5 to 19 fermions held together by a power-law potential

N identical fermions move in the three-dimensional continuum at zero total momentum, with H = Σpᵢ²/2m + Σv(rᵢⱼ) over all pairs and v(r) = r^(5/2). Units are ħ = m = 1. They have two spin states. Bound the bottom E of the spectrum when these hold 3 + 2, 3 + 3, 10 + 2 or 12 + 7 particles.

Bounds are rounded outwards (lower ones down, upper ones up), with each boson energy in the summary rounded up. Gaps come from the printed numbers.

Pairs. At zero total momentum H is the sum over pairs of ap² + v with a = 2/N (Hall–Post), so an even pair is above that operator's lowest even level, and an odd pair above its lowest odd one. Even pairs outnumber odd ones by at most Σ(column − row) over the Young diagram whose columns are the spin populations.
Stars. H is also half the sum, over each choice of a central particle, of the others moving independently around it in ap² + v with a = 1/(N − 1) (Lévy-Leblond). They must fill its levels by Pauli's rule. Let Fₙ be the sum of the lowest n states; labels such as 1p count the levels within a partial wave. A spin state with n particles then contributes [(N − n)Fₙ + nFₙ₋₁]/2.
Upper bounds come from determinants of oscillator orbitals, the lowest being exp(−r²/2s), filled in the order x, y, z, xx, xy, xz, yy, …. With Q quanta, their internal kinetic energy is (Q + (3/2)(N − 1))/2s, and their potential energy is a sum of Talmi integrals Iₖ, the means of v in the densities r²ᵏ exp(−r²/2s). As v is convex in r², any tangent α + λr² lies below it, and that solvable problem bounds E from the same side (envelope theory).

N = 3 + 2. At a = 2/5 the even and odd levels are at least 1.948 and 3.389. The diagram gives −2, so at least 6 of the 10 pairs are odd, and E ≥ 4 × 1.948 + 6 × 3.389 ≥ 28.12. At a = 1/4 the lowest states are at or above 1.500 (1s) and 2.610 (1p ×3), so E ≥ F₃ + 3 F₂ + F₁ = 1 × 6.720 + 3 × 4.110 + 1 × 1.500 ≥ 20.55. The determinant has Q = 3 and ⟨H⟩ = 4.5/s + (7/2)I₀ + (11/2)I₁ + I₂. At s = 0.267, I₀, I₁, … ≈ 0.82845, 1.5188, 2.2782, so ⟨H⟩ ≈ 16.854 + 13.531 and E ≤ 30.39. The tangent at r = 1.11 has α ≈ −0.3245 and λ ≈ 1.317, so E ≥ 10α + 9√(10λ) ≥ 29.41.

N = 3 + 3. At a = 1/3 the even and odd levels are at least 1.761 and 3.062. The diagram gives −3, so at least 9 of the 15 pairs are odd, and E ≥ 6 × 1.761 + 9 × 3.062 ≥ 38.12. At a = 1/5 the lowest states are at or above 1.325 (1s) and 2.306 (1p ×3), so E ≥ 3 F₃ + 3 F₂ = 3 × 5.937 + 3 × 3.631 ≥ 28.70. The determinant has Q = 4 and ⟨H⟩ = 5.75/s + 5I₀ + 8I₁ + 2I₂. At s = 0.245, I₀, I₁, … ≈ 0.7440, 1.364, 2.046, so ⟨H⟩ ≈ 23.469 + 18.724 and E ≤ 42.20. The tangent at r = 1.08 has α ≈ −0.3030 and λ ≈ 1.299, so E ≥ 15α + 11.5√(12λ) ≥ 40.85.

N = 10 + 2. At a = 1/6 the even and odd levels are at least 1.198 and 2.083. The diagram gives −44, so at least 55 of the 66 pairs are odd, and E ≥ 11 × 1.198 + 55 × 2.083 ≥ 127.7. At a = 1/11 the lowest states are at or above 0.855 (1s), 1.488 (1p ×3), 2.148 (1d ×5) and 2.193 (2s), so E ≥ F₁₀ + 5 F₉ + 5 F₂ + F₁ = 1 × 18.252 + 5 × 16.059 + 5 × 2.343 + 1 × 0.855 ≥ 111.1. The determinant has Q = 16 and ⟨H⟩ = 16.25/s + (125/16)I₀ + (781/16)I₁ − (305/16)I₂ + (455/16)I₃. At s = 0.176, I₀, I₁, … ≈ 0.49206, 0.90211, 1.3532, 1.8364, so ⟨H⟩ ≈ 92.33 + 74.31 and E ≤ 166.7. The tangent at r = 1.03 has α ≈ −0.2692 and λ ≈ 1.269, so E ≥ 66α + 32.5√(24λ) ≥ 161.5.

N = 12 + 7. At a = 2/19 the even and odd levels are at least 0.928 and 1.614. The diagram gives −80, so on average at least 125.5 of the 171 pairs are odd, and E ≥ 45.5 × 0.928 + 125.5 × 1.614 ≥ 244.7. At a = 1/18 the lowest states are at or above 0.650 (1s), 1.131 (1p ×3), 1.634 (1d ×5), 1.668 (2s) and 2.152 (1f ×7), so E ≥ 3.5 F₁₂ + 6 F₁₁ + 6 F₇ + 3.5 F₆ = 3.5 × 18.185 + 6 × 16.033 + 6 × 8.945 + 3.5 × 7.311 ≥ 239.1. The determinant has Q = 30 and ⟨H⟩ = 28.5/s + (1649/64)I₀ + (6543/64)I₁ − (1287/32)I₂ + (2883/32)I₃ − (1747/64)I₄ + (1307/64)I₅. At s = 0.142, I₀, I₁, … ≈ 0.376258, 0.689807, 1.03471, 1.40425, 1.79432, 2.20212, so ⟨H⟩ ≈ 200.70 + 161.11 and E ≤ 361.9. The tangent at r = 0.963 has α ≈ −0.22751 and λ ≈ 1.2267, so E ≥ 171α + 57√(38λ) ≥ 350.2.

Summary. The first bound puts every pair in the even level. The gap is between the best lower bound and the upper one, relative to the trial state's kinetic energy.
N | no Pauli rule | parity | stars | envelope | upper bound | gap
3 + 2 | 19.48 | 28.12 | 20.55 | 29.41 | 30.39 | 5.8% (envelope)
3 + 3 | 26.41 | 38.12 | 28.70 | 40.85 | 42.20 | 5.8% (envelope)
10 + 2 | 79.0 | 127.7 | 111.1 | 161.5 | 166.7 | 5.6% (envelope)
12 + 7 | 158.6 | 244.7 | 239.1 | 350.2 | 361.9 | 5.8% (envelope)
Subtracting the energy of a Gaussian state of as many bosons proves that antisymmetry costs at least 29.41 − 19.51 = 9.90 for N = 5, 40.85 − 26.44 = 14.41 for N = 6, 161.5 − 79.2 = 82.3 for N = 12 and 350.2 − 158.9 = 191.3 for N = 19.